O(5) quantum rotors on the kagome lattice

Each site of the infinite kagome lattice (corner-sharing triangles) has a unit vector n with 5 components, whose squared angular momentum L² has levels l(l + 3). A site has 4 neighbours.
H = ½ Σ L_i² − (2/3) Σ_⟨ij⟩ n_i·n_j.
Bound the ground-state energy per site, e.

Bounds are rounded outwards (lower ones down, upper ones up). Gaps come from the printed bounds.

Write the coupling as −(4/3)n·γn, where the matrix γ has 1/4 on bonds. Then −1 ≤ γ ≤ 1, and dropping L² gives e ≥ −4/3. Next give each bond the share |γ_ij| of its ends' kinetic energy. Its ground state is rotation invariant, and there it is |γ_ij| times the pendulum L² − (8/3) cos θ, with cos θ = n_i·n_j, which is tridiagonal on the zonal harmonics C_l, since cos θ C_l = ((l + 3)C_(l+1) + l C_(l−1))/(2l + 3). Its off-diagonal entries are negative, so putting any positive numbers in place of the C_l bounds it by the least ratio of a row's value to its C_l. Successive ratios C_l/C_(l−1) = 0.128, 0.0745, 0.0537, 1, 1, … give at least −0.3414. The shares add up to ½ per site, so e ≥ −0.171.

Completing a square gives L_i² ≥ div F_i − F_i² for any tangent field F_i. For a matrix B = b(γ), let F_i be the part of (Bn)_i tangent to the sphere, and s = n_i·(Bn)_i. Then L_i² ≥ 4(B_ii − s) + s² − (Bn)_i², and s² − 4s ≥ −4. What is left of H is a quadratic form in unit vectors, which its extreme eigenvalue bounds, so
e ≥ 2 tr b − 2 − ½ max(b² + (8/3)γ),
with the trace taken per site and the maximum over −1 ≤ γ ≤ 1. Closed walks give tr γ² = 4/4² = 1/4, tr γ³ = 4/4³ = 1/16, tr γ⁴ = 28/4⁴, tr γ⁵ = 60/4⁵ and tr γ⁶ = 264/4⁶, while tr γ = 0.
b = 2.172 − 0.614γ has tr b = 2.172 and b² + (8/3)γ = 4.717584 − (103/187500)γ + 0.376996γ² ≤ 5.0952, so e ≥ −0.204.
b = 2.119 − 0.646γ − 0.119γ² has tr b = 2.08925 and b² + (8/3)γ = 4.490161 − (53311/750000)γ − 0.087006γ² + 0.153748γ³ + 0.014161γ⁴ ≤ 4.5002, so e ≥ −0.072.
b = 2.105 − 0.635γ − 0.109γ² − 0.033γ³ has tr b ≈ 2.07569 and b² + (8/3)γ = 4.431025 − (401/60000)γ − 0.055665γ² − 0.0005γ³ + 0.053791γ⁴ + 0.007194γ⁵ + 0.001089γ⁶ ≤ 4.4313, so e ≥ −0.065.
The spherical model's b = √(8/3 + 1.71 − (8/3)γ) has tr b ≥ 2.06418 by Gauss quadrature, so e ≥ −0.060.

From above, independent rotors with |ψ|² = exp(κ cos θ) have ⟨cos θ⟩ = m(κ) = I_(5/2)(κ)/I_(3/2)(κ) and energy ½κm − (4/3)m². No κ that was tried goes below 0. Let h = (8/3)γn. The Jastrow state |ψ|² = exp(½β Σ n·h) has, by parts, the energy (½β − ½)⟨n·h⟩. Take β = 0.48. Given the neighbours, n·h has the mean |h|m(β|h|). As m(x)/x falls, |h| ≤ 8/3, and ⟨h²⟩ ≥ 16/9 by Griffiths' inequality, ⟨n·h⟩ ≥ (2/3)m(1.28) ≥ 0.1632, and e ≤ −0.042. Let |ψ|² be the distribution of the directions of Gaussian vectors, each component with covariance R = (8/3 + 3.1 − (8/3)γ)^(−1/2). Their correlation ρ ≥ 0.0658 across bonds gives ⟨n_i·n_j⟩ = (128/(45π))ρ ₂F₁(½, ½; 7/2; ρ²) ≥ 0.0595. The kinetic energy is ⅛ of the Fisher information under rotations, which forgetting the lengths can't raise. So it is at most (5/2)(R_ii (R⁻¹)_ii − 1) ≤ 0.0410, and e ≤ 0.0410 − 4/3 × 0.0595 ≤ −0.038.

The table collects the lower bounds, by the degree of b. Gaps to −0.042 are relative to the best trial state's |e|, 0.042.
method | e ≥ | gap | seconds
single bonds | −0.171 | 307% | –
degree 1 | −0.204 | 386% | 0.005
degree 2 | −0.072 | 71% | 0.005
degree 3 | −0.065 | 55% | 0.007
degree 5 | −0.061 | 45% | 0.01
degree 8 | −0.060 | 43% | 0.02
square root | −0.060 | 43% | 0.1
So −0.060 ≤ e ≤ −0.042. Second-order perturbation theory gives −(2 × 4/9)/20 ≈ −0.044, which isn't excluded. Spin waves give −4/3 + 2 × 1.557 ≈ 1.78, above a trial state.

With N components, the coupling scaled as N(N − 1), and the better lower bound's gap relative to the size of the upper bound:
N | factor | e ≥ (bonds) | e ≥ (square root) | e ≤ | state | gap
2 | 0.1 | −0.0174 | −0.0100 | −0.0042 | Jastrow | 138%
3 | 0.3 | −0.0517 | −0.0219 | −0.0128 | Jastrow | 71%
9 | 3.6 | −0.610 | −0.193 | −0.151 | Gaussian | 28%
16 | 12 | −2.036 | −0.608 | −0.532 | Gaussian | 14%
32 | 49.6 | −8.338 | −2.427 | −2.271 | Gaussian | 6.9%